Bound states of a waveguide junction with four leads

← A · · · ↑
· B C · D E
← F G H I ·
· · · · ↓ ·

The lettered columns are 5, 3, 3, 3 and 3 wide, and the rows, from the top, 3, 3 and 3 high. Each arrow continues its row or column to infinity. With hard walls, bound the eigenvalues λₙ of −∇² below the continuum.

Bounds are rounded outwards (lower ones down, upper ones up). Gaps and binding energies come from the printed numbers.

The leads are 3 wide, so the continuum's edge is π²/9 = 1.096623. Cutting off the leads and separating these pieces, with Neumann conditions on all sides that aren't entirely wall, can only lower any level that lies below the edge:

piece | size | hard on | levels/π²
ABF | 5×9 | bottom, top | 0 + (1/9)² = 1/81; 0 + (2/9)² = 4/81; (1/5)² + (1/9)² = 106/2025; (1/5)² + (2/9)² = 181/2025; too high: 0 + (1/3)² = 1/9
CG | 3×6 | bottom, top | 0 + (1/6)² = 1/36; too high: 0 + (1/3)² = 1/9
DE | 6×3 | left, right | (1/6)² + 0 = 1/36; too high: (1/3)² + 0 = 1/9
H | 3×3 | bottom, top | too high: 0 + (1/3)² = 1/9
I | 3×3 | right | (1/6)² + 0 = 1/36; too high: (1/6)² + (1/3)² = 5/36

With seven values below 1/9, at most seven levels lie there. Hard walls around BCFG (8×6, with 25/576 and 13/144) prove at least two.

Cut each lead off. A hard wall at the cut raises the levels. A Robin wall with the coefficient κ = √(t − ε), where t is that lead's threshold, can only lower any level that lies below the energy ε. With ε at the edge, finite elements (Lehmann–Goerisch from below, Ritz from above) bracket the count:

lead kept, in widths | Robin levels ≥ | hard levels ≤ | count | time
0 | 0.3247, 0.6194, 0.7392, 0.7603, 0.9155, 1.071, 1.306 | 0.3501, 0.6890, 0.8965, 0.9588, 1.192 | 4 to 6 | 0.4 s
1/2 | 0.3383, 0.6533, 0.8025, 0.8256, 0.9912, 1.082, 1.252 | 0.3399, 0.6616, 0.8297, 0.8629, 1.093, 1.163 | 5 to 6 | 0.5 s
3/2 | 0.3390, 0.6573, 0.8147, 0.8414, 1.017, 1.087, 1.159 | 0.3391, 0.6575, 0.8159, 0.8434, 1.034, 1.115 | 5 to 6 | 0.6 s

Putting ε at each level gives the lower bounds below, and trial tails that decay at the rate κ give the upper ones. Binding is the edge minus the upper bound.

n | κ | lower | upper | binding/edge | gap/binding
1 | 0.8702 | 0.339069 | 0.339071 | 69.1% | 0.00026%
2 | 0.6626 | 0.657406 | 0.657413 | 40.1% | 0.0016%
3 | 0.5303 | 0.815288 | 0.815300 | 25.7% | 0.0043%
4 | 0.5041 | 0.842416 | 0.842439 | 23.2% | 0.0090%
5 | 0.2686 | 1.02438 | 1.02441 | 6.59% | 0.042%
6 | 0.06601 | 1.092226 | 1.092260 | 0.40% | 0.78%

So exactly six levels lie below the edge, and the hard walls miss one. The maps give the trial probabilities in percent (uncertified), with the sign of ψ, or ± where both signs matter.

n = 1, with under 1% in the leads:
 8  ·  ·  ·  ·
48  9  · <1 <1
26  9 <1 <1  ·

n = 2, with 2% in the leads:
+35   ·   ·   ·   ·
±23 −10   ·  <1  <1
 −9 −20  −1  <1   ·

n = 3, with 6% in the leads:
−12   ·   ·   ·   ·
±12  −8   ·  −3  −1
+34 −10  −5  −9   ·

n = 4, with 8% in the leads:
 −2   ·   ·   ·   ·
 ±3  −3   · +20  +8
 +8  −2  +7 +39   ·

n = 5, with 31% in the leads:
 <1   ·   ·   ·   ·
 ±1  <1   · +12 +35
 ±1  −1  −7 −12   ·

n = 6, with 59% in the leads:
−11   ·   ·   ·   ·
+11  ±2   ·  <1  <1
 −6  −8  −2  +1   ·